Blume–Capel model on the breathing kagome lattice, with J₁, J₂, J₃, J₄, h and D

The infinite breathing kagome lattice has sites (0,0), (2,0), (0,2), repeated with periods (5,0) and (0,5), with metric R² = x² + xy + y². Each site has a spin S = 0 or ±1, and H = Σ J SᵢSⱼ + Σ D Sᵢ² − Σ h Sᵢ, counting each pair once, with couplings labelled by symmetry class.

class | R² | example | pairs per site
1 | 4 | (0,0) to (2,0) | 1
2 | 9 | (−3,0) to (0,0) | 1
3 | 19 | (−3,0) to (0,2) | 2
4 | 25 | (0,0) to (5,0) | 2

Bound the ground-state energy per site, E₀, for (J₁, J₂, J₃, J₄, h, D) = (6, −3, 1, 1, 20, 5), (4, 1, 1, 1, 13, 2), (3, 2, 1, 1, 3, 1) and (4, 3, 4, 3, 6, 1).

With spatial averages M = ⟨S⟩, Q = ⟨S²⟩ and C = ⟨SᵢSⱼ⟩, the energy per site is E = J₁C₁ + J₂C₂ + 2J₃C₃ + 2J₄C₄ − hM + DQ. An inequality that holds in every state of a small cluster can be averaged over all the cluster's symmetry images. That makes it a linear constraint on these moments in any configuration, periodic or not. Below, a, b, c, … are the values on a cluster's sites, in order, and brackets give the classes of their pairs. Each step adds a constraint that the last optimum violates, and minimizes E again. The steps were picked from a wider search, with the final certificate known.

For (6, −3, 1, 1, 20, 5), E = −20M + 5Q + 6C₁ − 3C₂ + 2C₃ + 2C₄. Term by term, E ≥ −33 at the moments (M, Q, C₁, C₂, C₃, C₄) = (1, 0, −1, 1, −1, −1).
On the site a (0,0), the integer N = a has ⟨N⟩ = M and ⟨N²⟩ = Q, so N(N−1) ≥ 0 gives L₁ = −M + Q ≥ 0. It was −1 at the last optimum; now linear programming gives E ≥ −28 at (1, 1, −1, 1, −1, −1).
On (0,0), (2,0) [in class 1], −a − b + ab ≥ −1 in all 3² states, so L₂ = 1 − 2M + C₁ ≥ 0. It was −2; now E ≥ −16 at (1, 1, 1, 1, −1, −1).
On (0,0), (5,0) [in class 4], −a − b + ab ≥ −1 in all 3² states, so L₃ = 1 − 2M + C₄ ≥ 0. It was −2; now E ≥ −13 at (0, 0, −1, 1, −1, −1).
On (−3,0), (0,0) [in class 2], (b−a)(b−a−1) ≥ 0 gives L₄ = Q − C₂ ≥ 0. It was −1; now E ≥ −12 at (1, 1, 1, 1, −1, 1).
On (−3,0), (0,2) [in class 3], −a − b + ab ≥ −1 in all 3² states, so L₅ = 1 − 2M + C₃ ≥ 0. It was −2; now E ≥ −10 at (0, 0, −1, 0, −1, −1).
On the equilateral triangle a (0,0), b (2,0), c (0,2) [all pairs in class 1], (a+b+c−1)(a+b+c−2) ≥ 0 gives L₆ = 2 − 9M + 3Q + 6C₁ ≥ 0. It was −4; now E ≥ −26/3 at (2/3, 2/3, 1/3, 2/3, 1/3, 1/3).
The certificate is E + 26/3 = L₁ + 4L₂ + 2L₃ + 3L₄ + 2L₅ + (1/3)L₆, in which no term is negative. From above, a search of periodic cells suggests S = 0 where x − y ≡ 0 mod 3; otherwise S = +1 (9-site cell). Per cell SᵢSⱼ sums to 3 over 9, 6 over 9, 6 over 18 and 6 over 18 pairs, which matches the optimum, so E₀ = −26/3.
Relative to the ordering energy (a uniformly random configuration’s energy minus this one’s), 10/3 + 26/3 = 12, the gap went 203%, 161%, 61%, 36%, 28%, 11%, 0, and dropping one constraint reopens it to 5.6% (L₁), 11% (L₂), 28% (L₃), 8.3% (L₄), 28% (L₅) or 11% (L₆). For general couplings the multipliers are (J₂ + h + D − 2J₁ − 4J₃ − 4J₄)/2 on L₁, h − J₁ − J₂ − 4J₃ − 4J₄ − D on L₂, 2J₄ on L₃, −J₂ on L₄, 2J₃ on L₅ and (2J₁ + J₂ + 4J₃ + 4J₄ − h + D)/6 on L₆. Varying h alone, the proof holds for 18 ≤ h ≤ 22. Below 18 the structure is beaten by S = −1 where x − y ≡ 0 mod 3; otherwise S = +1 (9-site cell), with moments (1/3, 1, −1/3, 1, −1/3, −1/3). Above 22 it is beaten by S = +1 everywhere, with moments (1, 1, 1, 1, 1, 1).

For (4, 1, 1, 1, 13, 2), E = −13M + 2Q + 4C₁ + C₂ + 2C₃ + 2C₄. With L₁ to L₆, E ≥ −19/3 at (0, 0, −1/3, −1, −1, −1).
On a (−3,0), b (0,0), c (2,0), d (0,2), add these lines, whose means follow the arrows:
  −3(a + b) − 6(c + d) → −18M
  2(c² + d²) → 4Q
  4cd + 2(bc + bd) → 8C₁
  ab → C₂
  2ad → 2C₃
  2ac → 2C₄
Over 3⁴ states the least sum is −5, so L₇ = 5 − 18M + 4Q + 8C₁ + C₂ + 2C₃ + 2C₄ ≥ 0. It was −8/3; now E ≥ −5 at (4/5, 4/5, 3/5, −1, 3/5, 3/5).
On a (0,−3), b (−3,0), c (0,0), d (2,0), e (0,2) [cd, ce, de in class 1; ab, ac, bc in 2; ad, be in 3; ae, bd in 4], N = a+b+c+2d+2e has ⟨N⟩ = 7M and ⟨N²⟩ = 11Q + 16C₁ + 6C₂ + 8C₃ + 8C₄, so (N−3)(N−4) ≥ 0 gives L₈ = 12 − 49M + 11Q + 16C₁ + 6C₂ + 8C₃ + 8C₄ ≥ 0. It was −26/5; now E ≥ −30/7 at (3/7, 1, −1/7, 3/7, −1/7, −1/7).
The certificate is E + 30/7 = (4/7)L₂ + (4/7)L₃ + (4/7)L₅ + (1/7)L₇ + (1/7)L₈ + (1/7)(1 − Q). Take S = −1 where 2x − y ≡ 0, 3, 14, 19, 20, 28 mod 35; otherwise S = +1 (21-site cell). Per cell SᵢSⱼ sums to −3 over 21, 9 over 21, −6 over 42 and −6 over 42 pairs, which matches the optimum, so E₀ = −30/7.
Relative to the ordering energy, 4/3 + 30/7 = 118/21, the gap went 36%, 13%, 0, and dropping one constraint reopens it to 2.8% (L₂), 13% (L₃), 13% (L₅), 0.85% (L₇) or 13% (L₈). The simpler choice of S = −1 where x − y ≡ 0 mod 3; otherwise S = +1 (9-site cell) has moments (1/3, 1, −1/3, 1, −1/3, −1/3), so the certificate's nonzero term is L₈ = 2, and it lies (1/7)·2 = 2/7 above the lower bound.

For (3, 2, 1, 1, 3, 1), E = −3M + Q + 3C₁ + 2C₂ + 2C₃ + 2C₄. With L₁ to L₈, E ≥ −363/49 at (−26/49, 0, −1, −1, −1, −1).
On the sites of L₂, (a+b)(a+b−1) ≥ 0 gives L₉ = −M + Q + C₁ ≥ 0. It was −23/49; now E ≥ −137/19 at (−15/38, 23/38, −1, −1, −1, −1).
On a (0,−3), b (−3,0), c (2,0), d (0,2), add:
  −(a + b + c + d) → −4M
  cd → C₁
  ab → C₂
  ac + bd → 2C₃
  ad + bc → 2C₄
Over 3⁴ states the least sum is −2, so L₁₀ = 2 − 4M + C₁ + C₂ + 2C₃ + 2C₄ ≥ 0. It was −46/19; now E ≥ −6 at (−1, 0, −1, −1, −1, −1).
On a (0,−3), b (−3,0), c (0,0), d (2,0), e (0,2), add:
  −2c − 3(a + b) − 4(d + e) → −16M
  4(d² + e²) + 2(a² + b²) → 12Q
  8de + 4(cd + ce) → 16C₁
  4ab + 3(ac + bc) → 10C₂
  6(ad + be) → 12C₃
  6(ae + bd) → 12C₄
Over 3⁵ states the least sum is −2, so L₁₁ = 1 − 8M + 6Q + 8C₁ + 5C₂ + 6C₃ + 6C₄ ≥ 0. It was −16; now E ≥ −53/27 at (−1/9, 1, −1, −1, −4/27, 1).
On the sites of L₁₁, add:
  cd + ce + de → 3C₁
  ab + ac + bc → 3C₂
  ad + be → 2C₃
  ae + bd → 2C₄
Over 3⁵ states the least sum is −2, so L₁₂ = 2 + 3C₁ + 3C₂ + 2C₃ + 2C₄ ≥ 0. It was −62/27; now E ≥ −38/23 at (107/345, 1, −127/345, −32/115, −131/345, 241/690).
On the sites of L₁₁, add:
  −2(a + b + c) − 3(d + e) → −12M
  2(d² + e²) → 4Q
  4de + 3(cd + ce) → 10C₁
  2(ab + ac + bc) → 6C₂
  3(ad + be) → 6C₃
  3(ae + bd) → 6C₄
Over 3⁵ states the least sum is −4, so L₁₃ = 2 − 6M + 2Q + 5C₁ + 3C₂ + 3C₃ + 3C₄ ≥ 0. It was −433/690; now E ≥ −13/9 at (1/9, 1, −1/3, 1/9, −7/9, 1/9).
The certificate is E + 13/9 = (1/36)L₁₀ + (1/9)L₁₁ + (5/36)L₁₂ + (1/3)L₁₃ + (1/3)(1 − Q). Take S = −1 at (−3,−5), (0,−5), (5,−5), (7,−5), (0,0), (7,0), (−5,2), (0,2), (5,2), (−5,5), (7,5), (0,7); otherwise S = +1, with periods (15,0), (0,15) (27-site cell). Per cell SᵢSⱼ sums to −9 over 27, 3 over 27, −18 over 54 and −18 over 54 pairs, and the moments are (1/9, 1, −1/3, 1/9, −1/3, −1/3), so E₀ = −13/9.
Relative to the ordering energy, 2/3 + 13/9 = 19/9, the gap went 282%, 273%, 216%, 25%, 9.8%, 0, and dropping one constraint reopens it to 1.2% (L₁₀), 6.0% (L₁₁), 18% (L₁₂) or 9.8% (L₁₃). The simpler choice of S = 0 at (2,0), (0,2); S = −1 at (0,0), (5,2), (2,5), (5,5); otherwise S = +1, with periods (10,0), (0,10) (12-site cell) has moments (1/6, 5/6, −1/4, 1/3, 0, −2/3), so the certificate's nonzero terms are L₁₀ = 1/12, L₁₁ = 1/3, L₁₂ = 11/12, L₁₃ = 5/12 and 1 − Q = 1/6, and it lies (1/36)·(1/12) + (1/9)·(1/3) + (5/36)·(11/12) + (1/3)·(5/12) + (1/3)·(1/6) = 13/36 above the lower bound.

For (4, 3, 4, 3, 6, 1), E = −6M + Q + 4C₁ + 3C₂ + 8C₃ + 6C₄. With L₁ to L₁₃, E ≥ −28/3 at (−1/3, 1, −1/3, 1, −1, −1).
On (5,0), (0,2), (2,5) [all pairs in class 3], ab + ac + bc ≥ −1 in all 3³ states, so L₁₄ = 1 + 3C₃ ≥ 0. It was −2; now E ≥ −20/3 at (−1/9, 1, −1/3, 5/9, −1/3, −1).
On (0,0), (5,0), (0,2) [ac in 1; bc in 3; ab in 4], ab + ac + bc ≥ −1 in all 3³ states, so L₁₅ = 1 + C₁ + C₃ + C₄ ≥ 0. It was −2/3; now E ≥ −19/3 at (−1/9, 2/3, 1/3, −1/9, −1/3, −1).
On the sites of L₃, (a+b)(a+b−1) ≥ 0 gives L₁₆ = −M + Q + C₄ ≥ 0. It was −2/9; now E ≥ −55/9 at (−1/9, 8/9, 1/3, −1/9, −1/3, −1).
On a (0,−3), b (−3,0), c (2,0), d (0,2) [cd in 1; ab in 2; ac, bd in 3; ad, bc in 4], N = a+b+c+d has ⟨N⟩ = 4M and ⟨N²⟩ = 4Q + 2C₁ + 2C₂ + 4C₃ + 4C₄, so N(N+1) ≥ 0 gives L₁₇ = 2M + 2Q + C₁ + C₂ + 2C₃ + 2C₄ ≥ 0. It was −8/9; now E ≥ −17/3 at (1/27, 8/9, −1/9, 1/27, −1/3, −5/9).
The certificate is E + 17/3 = (7/4)L₁₀ + (1/4)L₁₂ + (2/3)L₁₄ + L₁₅ + (1/2)L₁₇. Take S = −1 where x − y ≡ 0, 2, 8, 10, 13, 17 mod 20; otherwise S = +1 (12-site cell). Per cell SᵢSⱼ sums to 0 over 12, 0 over 12, −8 over 24 and −16 over 24 pairs, and the moments are (0, 1, 0, 0, −1/3, −2/3), so E₀ = −17/3.
Relative to the ordering energy, 2/3 + 17/3 = 19/3, the gap went 58%, 16%, 11%, 7.0%, 0, and dropping one constraint reopens it to 16% (L₁₀), 2.3% (L₁₂), 21% (L₁₄), 9.5% (L₁₅) or 7.0% (L₁₇). The simpler choice of S = −1 where x − y ≡ 0 mod 3; otherwise S = +1 (9-site cell) has moments (1/3, 1, −1/3, 1, −1/3, −1/3), so the certificate's nonzero terms are L₁₂ = 8/3 and L₁₇ = 2, and it lies (1/4)·(8/3) + (1/2)·2 = 5/3 above the lower bound.

The searches whose results were kept took 0.8 s.